# Anderson's bound from overlapping clusters, with boundary terms: 6 electrons in 5 orbitals of nitromethane

Nitromethane (CH₃NO₂, SMILES C[N+](=O)[O-], with its heavy atoms numbered from the left). Bond lengths in Å: C–N 1.47; C–H5 1.09. We keep 6 electrons in 5 atom-centred combinations of RHF/6-31G orbitals, and freeze the other 26. They are 1 = sp(C→N), 2 = sp(N→C), 3 = sp(C→H5), 4 = s(H5), 5 = p(O4). Only the Coulomb integrals (pp|qq) and the larger exchange integrals (pq|pq) are kept, and the mean field of the others is included in h. Off-diagonal elements of h that are smaller than 40 millihartree are dropped.

H = Σ h_pq E_pq + ½ Σ (pq|rs) (E_pq E_rs − δ_qr E_ps), where E_pq = a†_p↑ a_q↑ + a†_p↓ a_q↓. It is defined by these rounded integrals, in units of 10 millihartree, with h_pq = h_qp and (pq|rs) = (qp|rs) = (rs|pq). Any others are zero.
h11 = −252, h22 = −289, h33 = −246, h44 = −189, h55 = −238, h12 = −45, h13 = −5, h14 = −4, h23 = −7, h24 = −4, h25 = 12, h34 = −40
(11|11) = 74, (11|22) = 51, (11|33) = 64, (11|44) = 37, (11|55) = 25, (22|22) = 98, (22|33) = 39, (22|44) = 27, (22|55) = 37, (33|33) = 78, (33|44) = 49, (33|55) = 22, (44|44) = 82, (44|55) = 19, (55|55) = 78
(13|13) = 7

Proved bounds are rounded outwards, and the gaps between them come from the printed numbers. Means, estimates and other approximate numbers below are rounded one at a time, so a list of them can miss its exact total in the last digit, and one that shows as zero may just be small. The bounds and gains that are used to compare choices come from unrounded coefficients, so a proof with rounded ones can differ from them. Choices that are combined are tuned again together, so their gains do not simply add.

The aim is to bound the lowest energy E of 6 electrons from below. If H is a sum of terms H_c on small clusters, and each has the lowest level e_c, then every H_c − e_c is a sum of squares, and E ≥ Σ e_c. Let z1 = E_11 − 1 be the excess of electrons in orbital 1, S1 its spin, T12 = E_12 + E_21 a hop and P12 = (E_12² + E_21²)/2 a pair hop, and so on.

## A trial state

For an upper bound use a Gutzwiller state ψ. Start from the determinant with these molecular orbitals, given as unnormalized combinations of orbitals 1 to 5:
two electrons in each of (17, 20, 0, 0, 0), (0, 0, 1, 1, 0) and (1, −1, 0, 0, 20)
Expand it in occupations of the original orbitals, and multiply each term by g_p for every doubly occupied p, with g = (0.75, 0.95, 1, 0.7, 0.7).
Summing exactly over its determinants gives ⟨z⟩ ≈ (−0.22, 0.24, 0.15, −0.15, 0.98) and E ≤ −1051.77.

## Making H short-ranged

Choose a few clusters so that every hop and exchange integral lies in one, preferring those whose couplings are strong and share an orbital: A = {1, 2, 3}, B = {1, 2, 5}, C = {1, 3, 4} and D = {2, 3, 4}. We allow at most four clusters of three orbitals, and stop sooner if an extra one would add little in that respect.
In terms of the z, H has the constant −847.5, the linear terms −41.5 z1 − 86 z2 − 36.5 z3 − 16 z4 − 96 z5, and the repulsion ½ Σ J_pq z_p z_q, with J_pq = (pp|qq) − ½ (pq|pq) for p ≠ q and J_pp = (pp|pp). An exchange integral also contributes (pq|pq)(P_pq − 2 S_p·S_q). The repulsion reaches beyond the clusters, so split it into a part that fits inside them and a long-ranged part W(z) that is a sum of squares when the charges add up to zero. The more is kept inside, the less is lost with W. Tuned numerically for clusters that share each term equally, and rounded, the part inside is
15.9 z1² + 7.7 z2² + 7.5 z3² + 19.1 z4² + 23 z5² − 10.9 z1 z2 + 20.7 z1 z3 + 3.8 z1 z4 − 6.9 z1 z5 − 16.3 z2 z3 − 22.5 z2 z4 − 16.7 z2 z5 − 3.7 z3 z4
Exact elimination shows that the rest, W, is nonnegative for charges that add up to zero. So W(z − m) ≥ 0 for m = (−0.2, 0.2, 0.1, −0.1, 1), which is near ⟨z⟩ and has the same sum as z. Dropping that square leaves W(z) − W(z − m), which has at most a constant and terms that are linear in z. Since Σ z = 1, we can also take a tuned chemical potential μ = −15.1 from every linear term and put it in the constant, which matters because the number of electrons in a cluster is not fixed. Then
H ≥ −883.271 + 10.1 z1 − 12.48 z2 + 4.73 z3 + 22.25 z4 − 44.24 z5 + 15.9 z1² + 7.7 z2² + 7.5 z3² + 19.1 z4² + 23 z5² − 10.9 z1 z2 + 20.7 z1 z3 + 3.8 z1 z4 − 6.9 z1 z5 − 16.3 z2 z3 − 22.5 z2 z4 − 16.7 z2 z5 − 3.7 z3 z4 − 45 T12 − 5 T13 − 14 S1·S3 + 7 P13 − 4 T14 − 7 T23 − 4 T24 + 12 T25 − 40 T34

## Equal shares

Divide each term about equally among the clusters that contain it:
HA = 3.4 z1 − 4.2 z2 + 1.6 z3 + 5.3 z1² + 2.6 z2² + 2.5 z3² − 5.5 z1 z2 − 22.5 T12 + 10.3 z1 z3 − 2.5 T13 − 7 S1·S3 + 3.5 P13 − 8.2 z2 z3 − 3.5 T23
HB = 3.4 z1 − 4.2 z2 − 44.24 z5 + 5.3 z1² + 2.6 z2² + 23 z5² − 5.4 z1 z2 − 22.5 T12 − 6.9 z1 z5 − 16.7 z2 z5 + 12 T25
HC = 3.3 z1 + 1.6 z3 + 11.1 z4 + 5.3 z1² + 2.5 z3² + 9.6 z4² + 10.4 z1 z3 − 2.5 T13 − 7 S1·S3 + 3.5 P13 + 3.8 z1 z4 − 4 T14 − 1.9 z3 z4 − 20 T34
HD = −4.08 z2 + 1.53 z3 + 11.15 z4 + 2.5 z2² + 2.5 z3² + 9.5 z4² − 8.1 z2 z3 − 3.5 T23 − 22.5 z2 z4 − 4 T24 − 1.8 z3 z4 − 20 T34

| cluster | lowest level, rounded down, with its three best numbers of electrons |
| --- | --- |
| A | −40.26 with 2 (singlet); −40.24 with 3 (doublet); −40.28 with 4 (singlet) |
| B | −45.64 with 3 (doublet); −64.93 with 4 (singlet); −54.92 with 5 (doublet) |
| C | −35.92 with 2 (singlet); −35.99 with 3 (doublet); −25.28 with 4 (singlet) |
| D | −35.61 with 2 (singlet); −35.46 with 3 (doublet); −35.48 with 4 (singlet) |

So E ≥ −883.271 − 40.28 − 64.93 − 35.99 − 35.61 = −1060.081.

## Where the clusters disagree

The bound can be low because we dropped a square, or because the separate ground states of the clusters fail to fit together into one state of all the electrons. To fit, they must at least agree about the orbitals that they share. We compare seven types of operator on those orbitals: charges, squared charges, products of charges, hops, spin couplings, pair hops and hops times charges, by which we mean (z_p + z_q) T_pq. Here are the means in those ground states, for up to three operators of each type, on which they differ most.

| operator | in each cluster | in ψ |
| --- | --- | --- |
| z1 | −0.40 in A, −0.20 in B, 0.06 in C | −0.22 |
| z2 | 0.41 in A, 0.25 in B, −0.80 in D | 0.24 |
| z3 | 0.99 in A, 0.12 in C, 0.22 in D | 0.15 |
| z1² | 0.54 in A, 0.46 in B, 0.08 in C | 0.45 |
| z2² | 0.54 in A, 0.47 in B, 0.80 in D | 0.46 |
| z3² | 1.00 in A, 0.44 in C, 0.50 in D | 0.43 |
| z1 z2 | −0.53 in A, −0.44 in B | −0.45 |
| z1 z3 | −0.41 in A, −0.04 in C | −0.03 |
| T13 | 0.03 in A, 0.23 in C | 0.00 |
| S1·S3 | 0.00 in A, 0.05 in C | 0.00 |
| P13 | −0.08 in A, −0.03 in C | 0.00 |
| (z1 + z3) T13 | 0.02 in A, 0.24 in C | 0.00 |
| z2 z3 | 0.40 in A, −0.31 in D | 0.03 |
| T23 | −0.02 in A, 0.98 in D | 0.00 |
| S2·S3 | 0.00 in A, −0.09 in D | 0.00 |
| P23 | −0.03 in A, 0.06 in D | 0.00 |
| (z2 + z3) T23 | −0.01 in A, −0.36 in D | 0.00 |
| T34 | 1.85 in C, 1.66 in D | 1.95 |
| S3·S4 | −0.38 in C, −0.29 in D | −0.43 |
| P34 | 0.37 in C, 0.29 in D | 0.40 |
| (z3 + z4) T34 | −0.06 in C, −0.20 in D | 0.00 |

Adding x times an operator to one cluster and taking it from another leaves the sum unchanged. To first order it raises the bound by x times the difference of the means, so it should be added where its mean is larger. But that holds only until another level of a cluster becomes its lowest, which can be almost at once, as tuning μ tends to leave two levels nearly tied. So the means are only a guide. Even operators that aren't in H can be moved.

Here is the bound when some types of operator may be moved in the best way, with μ and the split of the repulsion tuned again each time (computed, not proved). With exactly equal shares it is about −1059.84, and all the types together would give about −1053.91. To find which of them matter, add them one at a time, best first. Stop at four, or once all the rest would gain less than 1 millihartree or 8% of the remaining gap to the upper bound. Besides rounding, two things can make a proof fall short of these bounds: its tuning favours small coefficients, and leaves W a safety margin.

Alone: charges, −1056.68; squared charges, −1058.78; products of charges, −1058.98; hops, −1059.46; spin couplings, −1059.68; pair hops, −1059.78; hops times charges, −1058.72. Take the charges.

Adding next: squared charges, −1054.83; products of charges, −1056.30; hops, −1056.47; spin couplings, −1056.60; pair hops, −1056.48; hops times charges, −1056.49. Take the squared charges.

Adding next: products of charges, −1054.55; hops, −1054.25; spin couplings, −1054.64; pair hops, −1054.40; hops times charges, −1054.68. Take the hops.

Adding next: products of charges, −1054.02; spin couplings, −1054.16; pair hops, −1054.15; hops times charges, −1054.22. Take the products of charges.

## A second bound

Tuned again for that choice, and rounded, the part inside is
11.1 z1² + 22.9 z2² + 22.3 z3² + 27.3 z4² + 33.6 z5² − 0.9 z1 z2 + 18 z1 z3 − 2.5 z1 z4 − 6.2 z1 z5 − 3.6 z2 z3 − 12.6 z2 z4 + 5.6 z2 z5 + 18.7 z3 z4
Exact elimination shows that the new W is also nonnegative for charges that add up to zero. With the same m, and μ = 5.4,
H ≥ −847.845 − 15.38 z1 − 59.64 z2 − 19.57 z3 − 2.09 z4 − 90.26 z5 + 11.1 z1² + 22.9 z2² + 22.3 z3² + 27.3 z4² + 33.6 z5² − 0.9 z1 z2 + 18 z1 z3 − 2.5 z1 z4 − 6.2 z1 z5 − 3.6 z2 z3 − 12.6 z2 z4 + 5.6 z2 z5 + 18.7 z3 z4 − 45 T12 − 5 T13 − 14 S1·S3 + 7 P13 − 4 T14 − 7 T23 − 4 T24 + 12 T25 − 40 T34

Letting the charges, squared charges, hops and products of charges move, and rounding, gives
HA = −20.1 z1 − 46.5 z2 + 0.7 z3 + 17.9 z1² + 16.2 z2² + 0.1 z3² + 4.1 z1 z2 − 39.4 T12 + 11.9 z1 z3 − 3.4 T13 − 7 S1·S3 + 3.5 P13 + 7.8 z2 z3 − 3.8 T23
HB = 6.2 z1 − 12 z2 − 90.26 z5 − 7 z1² + 6.4 z2² + 33.6 z5² − 5 z1 z2 − 5.6 T12 − 6.2 z1 z5 + 5.6 z2 z5 + 12 T25
HC = −1.48 z1 − 10.7 z3 + 1.8 z4 + 0.2 z1² + 12.5 z3² + 13.6 z4² + 6.1 z1 z3 − 1.6 T13 − 7 S1·S3 + 3.5 P13 − 2.5 z1 z4 − 4 T14 + 4 z3 z4 − 28.6 T34
HD = −1.14 z2 − 9.57 z3 − 3.89 z4 + 0.3 z2² + 9.7 z3² + 13.7 z4² − 11.4 z2 z3 − 3.2 T23 − 12.6 z2 z4 − 4 T24 + 14.7 z3 z4 − 11.4 T34

| cluster | lowest level, rounded down, with its three best numbers of electrons |
| --- | --- |
| A | −68.59 with 2 (singlet); −68.65 with 3 (doublet); −68.62 with 4 (singlet) |
| B | −68.78 with 4 (singlet); −68.77 with 5 (doublet); −68.66 with 6 (singlet) |
| C | −48.82 with 2 (singlet); −48.88 with 3 (doublet); −48.81 with 4 (singlet) |
| D | −20.04 with 3 (doublet); −20.14 with 4 (singlet); −20.09 with 5 (doublet) |

So E ≥ −847.845 − 68.65 − 68.78 − 48.88 − 20.14 = −1054.295.

The lower bound is at most 2.53 below the upper bound. Evaluating each nonnegative part in ψ shows where that slack lies.

| part | slack |
| --- | --- |
| the dropped square W(z − m) | 0.08 |
| cluster A, above its lowest level | 0.69 |
| cluster B, above its lowest level | 0.13 |
| cluster C, above its lowest level | 0.90 |
| cluster D, above its lowest level | 0.72 |
| rounding of the total and of the rows above | 0.01 |

## Result

So, rounding outwards, −1054.30 ≤ E ≤ −1051.77 is proved for this Hamiltonian. The window is 2.53 wide (about 25 millihartree). Diagonalizing in floating point gives E ≈ −1052.11, which isn't part of the proof.

# The same method for 6 electrons in 5 orbitals of nitromethane with its C–H7 bond stretched to 2.15 Å

Nitromethane (CH₃NO₂, SMILES C[N+](=O)[O-], with its heavy atoms numbered from the left), with its C–H7 bond stretched from 1.09 to 2.15 Å. Bond lengths in Å: C–N 1.47; C–H5 1.09. We keep 6 electrons in 5 atom-centred combinations of RHF/6-31G orbitals, and freeze the other 26. They are 1 = sp(C→N), 2 = sp(N→C), 3 = sp(C→H5), 4 = s(H5), 5 = p(O4). Only the Coulomb integrals (pp|qq) and the larger exchange integrals (pq|pq) are kept, and the mean field of the others is included in h. Off-diagonal elements of h that are smaller than 40 millihartree are dropped.

H = Σ h_pq E_pq + ½ Σ (pq|rs) (E_pq E_rs − δ_qr E_ps), where E_pq = a†_p↑ a_q↑ + a†_p↓ a_q↓. It is defined by these rounded integrals, in units of 10 millihartree, with h_pq = h_qp and (pq|rs) = (qp|rs) = (rs|pq). Any others are zero.
h11 = −255, h22 = −289, h33 = −251, h44 = −191, h55 = −239, h12 = −45, h13 = −6, h14 = −4, h23 = −8, h24 = −4, h25 = 12, h34 = −41
(11|11) = 74, (11|22) = 51, (11|33) = 64, (11|44) = 37, (11|55) = 25, (22|22) = 97, (22|33) = 39, (22|44) = 27, (22|55) = 37, (33|33) = 80, (33|44) = 49, (33|55) = 22, (44|44) = 82, (44|55) = 19, (55|55) = 79
(13|13) = 7

The aim is to bound the lowest energy E of 6 electrons from below.

## A trial state

For an upper bound use a Gutzwiller state ψ. Start from the determinant with these molecular orbitals, given as unnormalized combinations of orbitals 1 to 5:
two electrons in each of (42, 50, 0, −1, −1), (0, 0, 50, 49, 0) and (2, −1, 0, 0, 25)
Expand it in occupations of the original orbitals, and multiply each term by g_p for every doubly occupied p, with g = (0.75, 0.9, 1, 0.7, 0.7).
Summing exactly over its determinants gives ⟨z⟩ ≈ (−0.20, 0.22, 0.16, −0.16, 0.98) and E ≤ −1064.41.

## Making H short-ranged

Choose a few clusters so that every hop and exchange integral lies in one, preferring those whose couplings are strong and share an orbital: A = {1, 2, 3}, B = {1, 2, 5}, C = {1, 3, 4} and D = {2, 3, 4}. We allow at most four clusters of three orbitals, and stop sooner if an extra one would add little in that respect.
In terms of the z, H has the constant −858.5, the linear terms −44.5 z1 − 86.5 z2 − 40.5 z3 − 18 z4 − 96.5 z5, and the repulsion ½ Σ J_pq z_p z_q, with J_pq = (pp|qq) − ½ (pq|pq) for p ≠ q and J_pp = (pp|pp). An exchange integral also contributes (pq|pq)(P_pq − 2 S_p·S_q). The repulsion reaches beyond the clusters, so split it into a part that fits inside them and a long-ranged part W(z) that is a sum of squares when the charges add up to zero. Tuned numerically for clusters that share each term equally, and rounded, the part inside is
15 z1² + 7.9 z2² + 8.2 z3² + 20.1 z4² + 23 z5² − 11.1 z1 z2 + 17.4 z1 z3 + 1.9 z1 z4 − 6.6 z1 z5 − 18.4 z2 z3 − 23.6 z2 z4 − 15.6 z2 z5 − 2.7 z3 z4
Exact elimination shows that the rest, W, is nonnegative for charges that add up to zero. So W(z − m) ≥ 0 for m = (−0.2, 0.2, 0.2, −0.2, 1), which is near ⟨z⟩ and has the same sum as z. Dropping that square leaves W(z) − W(z − m), which has at most a constant and terms that are linear in z. Since Σ z = 1, we can also take a tuned chemical potential μ = −15.7 from every linear term and put it in the constant, which matters because the number of electrons in a cluster is not fixed. Then
H ≥ −895.512 + 8.02 z1 − 13.02 z2 + 2.44 z3 + 21.78 z4 − 43 z5 + 15 z1² + 7.9 z2² + 8.2 z3² + 20.1 z4² + 23 z5² − 11.1 z1 z2 + 17.4 z1 z3 + 1.9 z1 z4 − 6.6 z1 z5 − 18.4 z2 z3 − 23.6 z2 z4 − 15.6 z2 z5 − 2.7 z3 z4 − 45 T12 − 6 T13 − 14 S1·S3 + 7 P13 − 4 T14 − 8 T23 − 4 T24 + 12 T25 − 41 T34

## Equal shares

Divide each term about equally among the clusters that contain it:
HA = 2.7 z1 − 4.3 z2 + 0.8 z3 + 5 z1² + 2.6 z2² + 2.7 z3² − 5.5 z1 z2 − 22.5 T12 + 8.7 z1 z3 − 3 T13 − 7 S1·S3 + 3.5 P13 − 9.2 z2 z3 − 4 T23
HB = 2.7 z1 − 4.3 z2 − 43 z5 + 5 z1² + 2.6 z2² + 23 z5² − 5.6 z1 z2 − 22.5 T12 − 6.6 z1 z5 − 15.6 z2 z5 + 12 T25
HC = 2.62 z1 + 0.8 z3 + 10.9 z4 + 5 z1² + 2.7 z3² + 10.1 z4² + 8.7 z1 z3 − 3 T13 − 7 S1·S3 + 3.5 P13 + 1.9 z1 z4 − 4 T14 − 1.4 z3 z4 − 20.5 T34
HD = −4.42 z2 + 0.84 z3 + 10.88 z4 + 2.7 z2² + 2.8 z3² + 10 z4² − 9.2 z2 z3 − 4 T23 − 23.6 z2 z4 − 4 T24 − 1.3 z3 z4 − 20.5 T34

| cluster | lowest level, rounded down, with its three best numbers of electrons |
| --- | --- |
| A | −39.91 with 2 (singlet); −40.52 with 3 (doublet); −40.56 with 4 (singlet) |
| B | −45.37 with 3 (doublet); −63.54 with 4 (singlet); −53.28 with 5 (doublet) |
| C | −36.84 with 2 (singlet); −36.92 with 3 (doublet); −27.11 with 4 (singlet) |
| D | −36.32 with 2 (singlet); −36.43 with 3 (doublet); −36.45 with 4 (singlet) |

So E ≥ −895.512 − 40.56 − 63.54 − 36.92 − 36.45 = −1072.982.

## Where the clusters disagree

The bound can be low because we dropped a square, or because the separate ground states of the clusters fail to fit together into one state of all the electrons. Here are the means in those ground states, for up to three operators of each type, on which they differ most.

| operator | in each cluster | in ψ |
| --- | --- | --- |
| z1 | −0.39 in A, −0.17 in B, 0.06 in C | −0.20 |
| z2 | 0.40 in A, 0.23 in B, 1.00 in D | 0.22 |
| z3 | 0.99 in A, 0.13 in C, −0.08 in D | 0.16 |
| z1² | 0.54 in A, 0.45 in B, 0.07 in C | 0.43 |
| z2² | 0.53 in A, 0.47 in B, 1.00 in D | 0.44 |
| z3² | 1.00 in A, 0.44 in C, 0.42 in D | 0.43 |
| z1 z2 | −0.53 in A, −0.43 in B | −0.42 |
| T12 | 1.82 in A, 1.88 in B | 1.90 |
| S1·S2 | −0.35 in A, −0.38 in B | −0.41 |
| P12 | 0.36 in A, 0.39 in B | 0.37 |
| (z1 + z2) T12 | 0.00 in A, 0.06 in B | 0.02 |
| z1 z3 | −0.40 in A, −0.04 in C | −0.03 |
| T13 | 0.05 in A, 0.25 in C | 0.02 |
| S1·S3 | 0.00 in A, 0.04 in C | 0.00 |
| P13 | −0.08 in A, −0.03 in C | 0.00 |
| (z1 + z3) T13 | 0.03 in A, 0.23 in C | 0.00 |
| z2 z3 | 0.39 in A, −0.08 in D | 0.04 |
| T34 | 1.87 in C, 1.96 in D | 1.94 |
| S3·S4 | −0.39 in C, −0.44 in D | −0.43 |
| P34 | 0.37 in C, 0.41 in D | 0.40 |
| (z3 + z4) T34 | −0.06 in C, 0.00 in D | 0.00 |

Here is the bound when some types of operator may be moved in the best way, with μ and the split of the repulsion tuned again each time (computed, not proved). With exactly equal shares it is about −1072.81, and all the types together would give about −1066.64.

Alone: charges, −1069.51; squared charges, −1071.70; products of charges, −1071.99; hops, −1072.45; spin couplings, −1072.68; pair hops, −1072.76; hops times charges, −1071.56. Take the charges.

Adding next: squared charges, −1067.62; products of charges, −1069.14; hops, −1069.27; spin couplings, −1069.42; pair hops, −1069.31; hops times charges, −1069.32. Take the squared charges.

Adding next: products of charges, −1067.32; hops, −1066.97; spin couplings, −1067.38; pair hops, −1067.18; hops times charges, −1067.46. Take the hops.

Adding next: products of charges, −1066.75; spin couplings, −1066.89; pair hops, −1066.89; hops times charges, −1066.95. Take the products of charges.

## A second bound

Tuned again for that choice, and rounded, the part inside is
12.4 z1² + 22.1 z2² + 24.6 z3² + 28.6 z4² + 32.9 z5² + 20.5 z1 z3 − 6.2 z1 z5 − 2.8 z2 z3 − 11.8 z2 z4 + 4 z2 z5 + 21.2 z3 z4
Exact elimination shows that the new W is also nonnegative for charges that add up to zero. With the same m, and μ = 5.5,
H ≥ −860.56 − 17.84 z1 − 58.04 z2 − 23.04 z3 − 3.54 z4 − 87.84 z5 + 12.4 z1² + 22.1 z2² + 24.6 z3² + 28.6 z4² + 32.9 z5² + 20.5 z1 z3 − 6.2 z1 z5 − 2.8 z2 z3 − 11.8 z2 z4 + 4 z2 z5 + 21.2 z3 z4 − 45 T12 − 6 T13 − 14 S1·S3 + 7 P13 − 4 T14 − 8 T23 − 4 T24 + 12 T25 − 41 T34

Letting the charges, squared charges, hops and products of charges move, and rounding, gives
HA = −22.5 z1 − 47.8 z2 + 0.5 z3 + 17.8 z1² + 17.1 z2² + 0.1 z3² + 4 z1 z2 − 40.8 T12 + 11.3 z1 z3 − 4.1 T13 − 7 S1·S3 + 3.5 P13 + 7.5 z2 z3 − 4.5 T23
HB = 6.4 z1 − 9.1 z2 − 87.84 z5 − 5.5 z1² + 4.7 z2² + 32.9 z5² − 4 z1 z2 − 4.2 T12 − 6.2 z1 z5 + 4 z2 z5 + 12 T25
HC = −1.74 z1 − 12.4 z3 + 1.6 z4 + 0.1 z1² + 14.3 z3² + 14.3 z4² + 9.2 z1 z3 − 1.9 T13 − 7 S1·S3 + 3.5 P13 − 4 T14 + 5.2 z3 z4 − 29.8 T34
HD = −1.14 z2 − 11.14 z3 − 5.14 z4 + 0.3 z2² + 10.2 z3² + 14.3 z4² − 10.3 z2 z3 − 3.5 T23 − 11.8 z2 z4 − 4 T24 + 16 z3 z4 − 11.2 T34

| cluster | lowest level, rounded down, with its three best numbers of electrons |
| --- | --- |
| A | −70.8 with 2 (singlet); −70.82 with 3 (doublet); −70.75 with 4 (singlet) |
| B | −64.71 with 3 (doublet); −64.71 with 4 (singlet); −64.66 with 5 (doublet) |
| C | −50.92 with 2 (singlet); −50.92 with 3 (doublet); −50.99 with 4 (singlet) |
| D | −19.86 with 2 (singlet); −19.83 with 3 (doublet); −19.82 with 5 (doublet) |

So E ≥ −860.56 − 70.82 − 64.71 − 50.99 − 19.86 = −1066.94.

The lower bound is at most 2.53 below the upper bound.

| part | slack |
| --- | --- |
| the dropped square W(z − m) | 0.00 |
| cluster A, above its lowest level | 0.72 |
| cluster B, above its lowest level | 0.05 |
| cluster C, above its lowest level | 1.02 |
| cluster D, above its lowest level | 0.74 |

## Result

So −1066.94 ≤ E ≤ −1064.41 is proved for this Hamiltonian. The window is 2.53 wide (about 25 millihartree). Diagonalizing in floating point gives E ≈ −1064.70, which isn't part of the proof.

# The same method for 7 electrons in 6 orbitals of the radical [NH]C=C1CO1

The radical C₃H₄NO (SMILES [NH]C=C1CO1, with its heavy atoms numbered from the left). Bond lengths in Å: N–C2 1.30; C2–C3 1.37; C4–O 1.44. We keep 7 electrons in 6 atom-centred combinations of ROHF/6-31G* orbitals of the doublet, and freeze the other 30. They are 1 = sp(C4→O), 2 = sp(O→C4), 3 = p(O), 4 = p(N), 5 = p(C2), 6 = p(C3). Only the Coulomb integrals (pp|qq) and the larger exchange integrals (pq|pq) are kept, and the mean field of the others is included in h. Off-diagonal elements of h that are smaller than 40 millihartree are dropped.

H = Σ h_pq E_pq + ½ Σ (pq|rs) (E_pq E_rs − δ_qr E_ps), where E_pq = a†_p↑ a_q↑ + a†_p↓ a_q↓. It is defined by these rounded integrals, in units of 10 millihartree, with h_pq = h_qp and (pq|rs) = (qp|rs) = (rs|pq). Any others are zero.
h11 = −230, h22 = −340, h33 = −318, h44 = −168, h55 = −188, h66 = −229, h12 = −37, h36 = −13, h45 = −16, h56 = −15
(11|11) = 75, (11|22) = 49, (11|33) = 40, (11|44) = 15, (11|55) = 19, (11|66) = 33, (22|22) = 94, (22|33) = 75, (22|44) = 14, (22|55) = 20, (22|66) = 34, (33|33) = 78, (33|44) = 14, (33|55) = 20, (33|66) = 34, (44|44) = 69, (44|55) = 35, (44|66) = 21, (55|55) = 63, (55|66) = 33, (66|66) = 61
(23|23) = 6

The aim is to bound the lowest energy E of 7 electrons from below.

## A trial state

For an upper bound use a Gutzwiller state ψ. Start from the determinant with these molecular orbitals, given as unnormalized combinations of orbitals 1 to 6:
two electrons in each of (13, 20, 0, 0, 0, 0), (0, 0, 10, −1, 0, 3) and (0, 0, 0, 20, 13, 9)
one up electron in (0, 0, −8, −13, 6, 20)
Expand it in occupations of the original orbitals, and multiply each term by g_p for every doubly occupied p, with g = (0.8, 0.8, 0.75, 0.45, 0.9, 0.6).
Summing exactly over its determinants gives ⟨z⟩ ≈ (−0.33, 0.33, 0.92, 0.17, −0.09, 0.00) and E ≤ −1175.64.

## Making H short-ranged

Choose a few clusters so that every hop and exchange integral lies in one, preferring those whose couplings are strong and share an orbital: A = {1, 2, 3}, B = {2, 3, 6}, C = {3, 5, 6} and D = {4, 5, 6}. We allow at most four clusters of three orbitals, and stop sooner if an extra one would add little in that respect.
In terms of the z, H has the constant −1020, the linear terms −36.5 z1 − 104 z2 − 99 z3 − 34.5 z4 − 29.5 z5 − 43.5 z6, and the repulsion ½ Σ J_pq z_p z_q, with J_pq = (pp|qq) − ½ (pq|pq) for p ≠ q and J_pp = (pp|pp). An exchange integral also contributes (pq|pq)(P_pq − 2 S_p·S_q). The repulsion reaches beyond the clusters, so split it into a part that fits inside them and a long-ranged part W(z) that is a sum of squares when the charges add up to zero. Tuned numerically for clusters that share each term equally, and rounded, the part inside is
14.7 z1² + 3 z2² + 6.4 z3² + 13.3 z4² + 12 z5² + 13.4 z6² − 14.6 z1 z2 − 14.4 z1 z3 − 3.8 z2 z3 − 7.8 z2 z6 + z3 z5 − 3.1 z3 z6 − 5.3 z4 z5 − 9.5 z4 z6 + 1.4 z5 z6
Exact elimination shows that the rest, W, is nonnegative for charges that add up to zero. So W(z − m) ≥ 0 for m = (−0.3, 0.3, 0.9, 0.2, −0.1, 0), which is near ⟨z⟩ and has the same sum as z. Dropping that square leaves W(z) − W(z − m), which has at most a constant and terms that are linear in z. Since Σ z = 1, we can also take a tuned chemical potential μ = −15.4 from every linear term and put it in the constant, which matters because the number of electrons in a cluster is not fixed. Then
H ≥ −1068.829 + 34.36 z1 − 12.26 z2 − 17.6 z3 − 2.35 z4 + 7.46 z5 + 10.87 z6 + 14.7 z1² + 3 z2² + 6.4 z3² + 13.3 z4² + 12 z5² + 13.4 z6² − 14.6 z1 z2 − 14.4 z1 z3 − 3.8 z2 z3 − 7.8 z2 z6 + z3 z5 − 3.1 z3 z6 − 5.3 z4 z5 − 9.5 z4 z6 + 1.4 z5 z6 − 37 T12 − 12 S2·S3 + 6 P23 − 13 T36 − 16 T45 − 15 T56

## Equal shares

Divide each term about equally among the clusters that contain it:
HA = 34.36 z1 − 6.1 z2 − 5.9 z3 + 14.7 z1² + 1.5 z2² + 2.1 z3² − 14.6 z1 z2 − 37 T12 − 14.4 z1 z3 − 1.9 z2 z3 − 6 S2·S3 + 3 P23
HB = −6.16 z2 − 5.9 z3 + 3.6 z6 + 1.5 z2² + 2.1 z3² + 4.5 z6² − 1.9 z2 z3 − 6 S2·S3 + 3 P23 − 7.8 z2 z6 − 1.6 z3 z6 − 6.5 T36
HC = −5.8 z3 + 3.7 z5 + 3.6 z6 + 2.2 z3² + 6 z5² + 4.5 z6² + z3 z5 − 1.5 z3 z6 − 6.5 T36 + 0.7 z5 z6 − 7.5 T56
HD = −2.35 z4 + 3.76 z5 + 3.67 z6 + 13.3 z4² + 6 z5² + 4.4 z6² − 5.3 z4 z5 − 16 T45 − 9.5 z4 z6 + 0.7 z5 z6 − 7.5 T56

| cluster | lowest level, rounded down, with its three best numbers of electrons |
| --- | --- |
| A | −64.33 with 2 (singlet); −67.33 with 3 (doublet); −67.41 with 4 (singlet) |
| B | −14.48 with 4 (singlet); −14.52 with 5 (doublet); −11.66 with 6 (singlet) |
| C | −13.51 with 2 (singlet); −16.79 with 3 (doublet); −16.89 with 4 (singlet) |
| D | −25.14 with 2 (singlet); −25.06 with 3 (doublet); −20.85 with 4 (singlet) |

So E ≥ −1068.829 − 67.41 − 14.52 − 16.89 − 25.14 = −1192.789.

## Where the clusters disagree

The bound can be low because we dropped a square, or because the separate ground states of the clusters fail to fit together into one state of all the electrons. Here are the means in those ground states, for up to three operators of each type, on which they differ most.

| operator | in each cluster | in ψ |
| --- | --- | --- |
| z2 | 0.24 in A, 1.00 in B | 0.33 |
| z3 | 1.00 in A, 0.71 in B, 0.87 in C | 0.92 |
| z6 | 0.29 in B, 0.07 in C, −0.80 in D | 0.00 |
| z2² | 0.45 in A, 1.00 in B | 0.47 |
| z3² | 1.00 in A, 0.71 in B, 0.88 in C | 0.92 |
| z6² | 0.29 in B, 0.38 in C, 0.81 in D | 0.24 |
| z2 z3 | 0.24 in A, 0.71 in B | 0.30 |
| T36 | 0.91 in B, 0.68 in C | 0.55 |
| S3·S6 | 0.00 in B, −0.04 in C | −0.02 |
| P36 | 0.00 in B, 0.04 in C | 0.01 |
| (z3 + z6) T36 | 0.91 in B, 0.40 in C | 0.37 |
| z5 z6 | −0.30 in C, −0.08 in D | −0.14 |
| T56 | 1.79 in C, 0.86 in D | 1.11 |
| S5·S6 | −0.43 in C, −0.05 in D | −0.19 |
| P56 | 0.31 in C, 0.04 in D | 0.14 |
| (z5 + z6) T56 | 0.12 in C, −0.52 in D | −0.08 |

Here is the bound when some types of operator may be moved in the best way, with μ and the split of the repulsion tuned again each time (computed, not proved). With exactly equal shares it is about −1192.59, and all the types together would give about −1177.79.

Alone: charges, −1183.07; squared charges, −1185.79; products of charges, −1191.52; hops, −1190.59; spin couplings, −1190.81; pair hops, −1191.52; hops times charges, −1192.37. Take the charges.

Adding next: squared charges, −1181.92; products of charges, −1182.55; hops, −1180.90; spin couplings, −1180.99; pair hops, −1182.10; hops times charges, −1182.84. Take the hops.

Adding next: squared charges, −1178.51; products of charges, −1180.00; spin couplings, −1179.87; pair hops, −1180.41; hops times charges, −1180.88. Take the squared charges.

Adding next: products of charges, −1177.89; spin couplings, −1178.42; pair hops, −1178.48; hops times charges, −1178.42. Take the products of charges.

## A second bound

Tuned again for that choice, and rounded, the part inside is
14.6 z1² + 27.8 z2² + 21.7 z3² + 36.4 z4² + 24 z5² + 7.3 z6² + 7.8 z1 z2 + 11.2 z1 z3 + 42.1 z2 z3 − 0.5 z2 z6 − 4.7 z3 z5 − 6.3 z3 z6 + 30.6 z4 z5 + 1.5 z4 z6 + 2.4 z5 z6
Exact elimination shows that the new W is also nonnegative for charges that add up to zero. With the same m, and μ = −2.9,
H ≥ −1037.409 − 7.96 z1 − 74.23 z2 − 64.3 z3 − 20.5 z4 − 4.69 z5 − 3.04 z6 + 14.6 z1² + 27.8 z2² + 21.7 z3² + 36.4 z4² + 24 z5² + 7.3 z6² + 7.8 z1 z2 + 11.2 z1 z3 + 42.1 z2 z3 − 0.5 z2 z6 − 4.7 z3 z5 − 6.3 z3 z6 + 30.6 z4 z5 + 1.5 z4 z6 + 2.4 z5 z6 − 37 T12 − 12 S2·S3 + 6 P23 − 13 T36 − 16 T45 − 15 T56

Letting the charges, hops, squared charges and products of charges move, and rounding, gives
HA = −7.96 z1 − 71.3 z2 − 18.3 z3 + 14.6 z1² + 27.7 z2² + 7.2 z3² + 7.8 z1 z2 − 37 T12 + 11.2 z1 z3 + 39 z2 z3 − 6 S2·S3 + 3 P23
HB = −2.93 z2 − 22.2 z3 − 0.4 z6 + 0.1 z2² + 8.5 z3² + 0.2 z6² + 3.1 z2 z3 − 6 S2·S3 + 3 P23 − 0.5 z2 z6 − 1.1 z3 z6 − 4.7 T36
HC = −23.8 z3 + 4 z5 + 1.5 z6 + 6 z3² + 0.1 z5² + 1.1 z6² − 4.7 z3 z5 − 5.2 z3 z6 − 8.3 T36 + 1.2 z5 z6
HD = −20.5 z4 − 8.69 z5 − 4.14 z6 + 36.4 z4² + 23.9 z5² + 6 z6² + 30.6 z4 z5 − 16 T45 + 1.5 z4 z6 + 1.2 z5 z6 − 15 T56

| cluster | lowest level, rounded down, with its three best numbers of electrons |
| --- | --- |
| A | −65.95 with 2 (singlet); −75.11 with 3 (doublet); −75.09 with 4 (singlet) |
| B | −15.32 with 2 (singlet); −15.33 with 4 (triplet); −15.31 with 5 (doublet) |
| C | −20.8 with 2 (singlet); −20.82 with 4 (singlet); −20.81 with 5 (doublet) |
| D | −16.15 with 2 (singlet); −29.38 with 3 (doublet); −29.4 with 4 (singlet) |

So E ≥ −1037.409 − 75.11 − 15.33 − 20.82 − 29.4 = −1178.069.

The lower bound is at most 2.43 below the upper bound.

| part | slack |
| --- | --- |
| the dropped square W(z − m) | 0.70 |
| cluster A, above its lowest level | 0.31 |
| cluster B, above its lowest level | 0.30 |
| cluster C, above its lowest level | 0.42 |
| cluster D, above its lowest level | 0.69 |
| rounding of the total and of the rows above | 0.01 |

## Result

So, rounding outwards, −1178.07 ≤ E ≤ −1175.64 is proved for this Hamiltonian. The window is 2.43 wide (about 24 millihartree). Diagonalizing in floating point gives E ≈ −1176.45, which isn't part of the proof.